Three proposed lower bounds for masses 3/2, 1 and ∞ and charges −1, −1/2 and 12

In the 3D continuum (ħ = 1), three particles with masses 3/2, 1 and ∞ and charges −1, −1/2 and 12 have
H = p₁²/3 + p₂²/2 + 1/(2r₁₂) − 12/r₁₃ − 6/r₂₃.
E is the bottom of the spectrum, with particle 3 fixed.
Test these claims.
(a) Particle 1 has at least −108, and screens particle 2's attraction from 6 to 11/2, so E ≥ −108 − 1·(11/2)²/2.
(b) 1/r₁₂ ≥ 1/(r₁₃ + r₂₃) ≥ (1/r₁₃ + 1/r₂₃)/4 lowers both attractions by 1/8, so E ≥ −(3/2)·(95/8)²/2 − (47/8)²/2.
(c) In exp(−18r₁₃ − 6r₂₃), H has a mean of −123.328 and a variance of 5.660. The continuum starts at −108, so by Temple's inequality E ≥ −123.328 − 5.660/(123.328 − 108).

Final and intermediate bounds are rounded outwards (lower ones down, upper ones up) unless marked otherwise, with their coefficients rounded in the safe direction and a claim's variance up. The gap comes from the printed bounds.

1. A trial state. Any state's mean energy bounds E from above. Put r₁₂ = x + y, r₁₃ = x + z, r₂₃ = y + z, with volume r₁₂r₁₃r₂₃ dx dy dz. For the weight exp(−αx − βy − γz), let Π = αβγ. In units of 1/Π³, the overlap (the integral of 1) is 2(α + β + γ)(αβ + αγ + βγ) − 4Π, and the integral of 1/r₁₂ is 2α²β² + (α + β + γ)Π. By parts, ψ = e^(−F) has ⟨p²⟩ = ⟨∇²F⟩/2. Take ψ = exp(−13r₁₃/2 − 2r₂₃).
ψ² has (α, β, γ) = (13, 4, 17), Π = 884 and overlap 2·34·341 − 4·884 = 19652. 1/r₁₂ gives 2·52² + 30056 = 35464, 1/r₁₃ gives 2·221² + 30056 = 127738 and 1/r₂₃ gives 2·68² + 30056 = 39304.
Then p₁² gives (13/2)·127738 = 830297 and p₂² gives 2·39304 = 78608. The kinetic energy is (1/3)·830297 + (1/2)·78608 = 948209/3 and the net attraction is −(1/2)·35464 + 12·127738 + 6·39304 = 1750948.
Multiplying the exponents by λ gives ⟨H⟩ ≤ 16.08334λ² − 89.09769λ. At λ ≈ 2.770, E ≤ −89.09769²/(4·16.08334) ≤ −123.394.

2. A bound that holds. Without 1/(2r₁₂) the ground state is exp(−18r₁₃ − 6r₂₃), at −108 − 18 = −126, and the next level is 27/2 higher. The bare ground state has ⟨r₁₂⟩ = 3/36 + 3/12 − (3·18² + 7·18·6 + 3·6²)/(2·24³) = 205/768, so by Cauchy–Schwarz 1/(2r₁₂) is at least (1/2)/(205/768) times its projector. That lifts this one state and leaves the next level where it is.
E ≥ −126 + min((1/2)/(205/768), 27/2) = −25446/205 ≥ −124.127.

3. The claims.
(a) comes to −123.125, and is false: the trial state lies at least 0.269 below it. By Newton's theorem 1/(2r₂₃) is the most that a spherical cloud can repel, so this is an upper bound.
(b) comes to −123.020 (rounded down), and is false: the trial state lies at least 0.374 below it. The second inequality is reversed: at the radii 1/18 and 1/3 its sides are 2.57 and 5.25.
(c) comes to about −123.697, which the bounds here don't decide. The argument fails. Temple needs a lower bound on the second level, and the tail −11/(2r) puts infinitely many levels below −108. Dropping the repulsion proves only that the second level is at least −225/2.

Result: −124.127 ≤ E ≤ −123.394. The gap is 0.59% of the trial state's total binding, 123.394.